A sum of squares for a compass model on an infinite sawtooth chain

Each site has a spin ½ with Pauli matrices X, Y, Z, and a string is a product of these. H is the sum of h over all shifts of the site numbers by multiples of 2. Enclose the ground-state energy per cell, e₀, for
  h = 3X₁X₂ + 4Y₁Y₃ + 4Z₂Z₃

Bounds are rounded outwards (lower ones down, upper ones up). Unless stated otherwise, percentages come from the rounded numbers as printed.

Giving each term its own lowest eigenvalue, e₀ ≥ −11. The aim is to write the energy as a constant plus squares A†A, whose means cannot be negative. H is unchanged by shifts. Average the ground state over them, and write ≃ between operators that then have equal means. In A†A, two strings with real coefficients leave a cross term only if they commute, and a relative factor i reverses that. Take
  A₁ = 12 + 3X₁X₂ + 6Y₁Y₃ + 9Z₂Z₃ − 3iY₁Z₃X₄ + 3iZ₂Y₃X₄ − 4iZ₂X₃Y₅
    A₁†A₁ = 304 + 72X₁X₂ + 144Y₁Y₃ + 216Z₂Z₃ + 18Z₁X₂Z₃X₄ + 18X₁Y₂Y₃X₄ − 24X₁Y₂X₃Y₅ + 90X₃X₄ − 48Y₁Z₂Z₃Y₅ + 72Y₃Y₅ ≃ 304 + 162X₁X₂ + 216Y₁Y₃ + 216Z₂Z₃ + 18Z₁X₂Z₃X₄ + 18X₁Y₂Y₃X₄ − 24X₁Y₂X₃Y₅ − 48Y₁Z₂Z₃Y₅
  A₂ = 6 + 3X₃X₄ + 4Y₃Y₅ + 4Z₄Z₅ + 2iY₁Z₂X₃ − iX₁Y₂Z₃ + iZ₁X₂Y₃
    A₂†A₂ = 83 + 36X₃X₄ + 48Y₃Y₅ + 48Z₄Z₅ − 6X₁Y₂Y₃X₄ − 6Z₁X₂Z₃X₄ + 16Y₁Z₂Z₃Y₅ + 8X₁Y₂X₃Y₅ ≃ 83 + 36X₁X₂ + 48Y₁Y₃ + 48Z₂Z₃ − 6X₁Y₂Y₃X₄ − 6Z₁X₂Z₃X₄ + 16Y₁Z₂Z₃Y₅ + 8X₁Y₂X₃Y₅
Let W = A₁†A₁ + 3A₂†A₂, and compare it with the energy term by term:
operator | coefficient in W | in 90h
X₁X₂ | 162 + 3·36 = 270 | 270
Y₁Y₃ | 216 + 3·48 = 360 | 360
Z₂Z₃ | 216 + 3·48 = 360 | 360
Z₁X₂Z₃X₄ | 18 + 3·(−6) = 0 | 0
X₁Y₂Y₃X₄ | 18 + 3·(−6) = 0 | 0
X₁Y₂X₃Y₅ | −24 + 3·8 = 0 | 0
Y₁Z₂Z₃Y₅ | −48 + 3·16 = 0 | 0
1 | 304 + 3·83 = 553 | 0
So 90h ≃ W − 553. As ⟨W⟩ ≥ 0, e₀ ≥ −553/90 ≥ −6.1445.

For an upper bound, take these blocks side by side (unnormalized, with Z = 1 on ↑), repeated every four sites:
  (1 − 3i)|↑↑⟩ + 5|↑↓⟩ + (2 − 5i)|↓↑⟩ + 3|↓↓⟩ on sites 2 and 3, with ⟨X₂⟩ = 64/73, ⟨X₃⟩ = 22/73, ⟨Y₃⟩ = 60/73, ⟨Z₂Z₃⟩ = −35/73
  3|↑↑⟩ + (−2 − 5i)|↑↓⟩ − 5|↓↑⟩ + (1 + 3i)|↓↓⟩ on sites 4 and 5, with ⟨X₄⟩ = −64/73, ⟨X₅⟩ = −22/73, ⟨Y₅⟩ = −60/73, ⟨Z₄Z₅⟩ = −35/73
A term's mean is the product of its parts' means in the blocks. The terms of h and of its shift by 2 give e₀ ≤ [3·(−22/73)·(64/73) + 4·(−60/73)·(60/73) + 4·(−35/73) + 3·(22/73)·(−64/73) + 4·(60/73)·(−60/73) + 4·(−35/73)]/2 ≤ −5.4126.

Hence −6.1445 ≤ e₀ ≤ −5.4126, a gap of 14% of the trial energy's depth below the spectrum's mean (at 0). A ring of 12 sites gives −5.652 (uncertified). Of the unrounded lower bound's slack in that ring, in shares rounded to add up, the squares in turn hold 27%, 73%.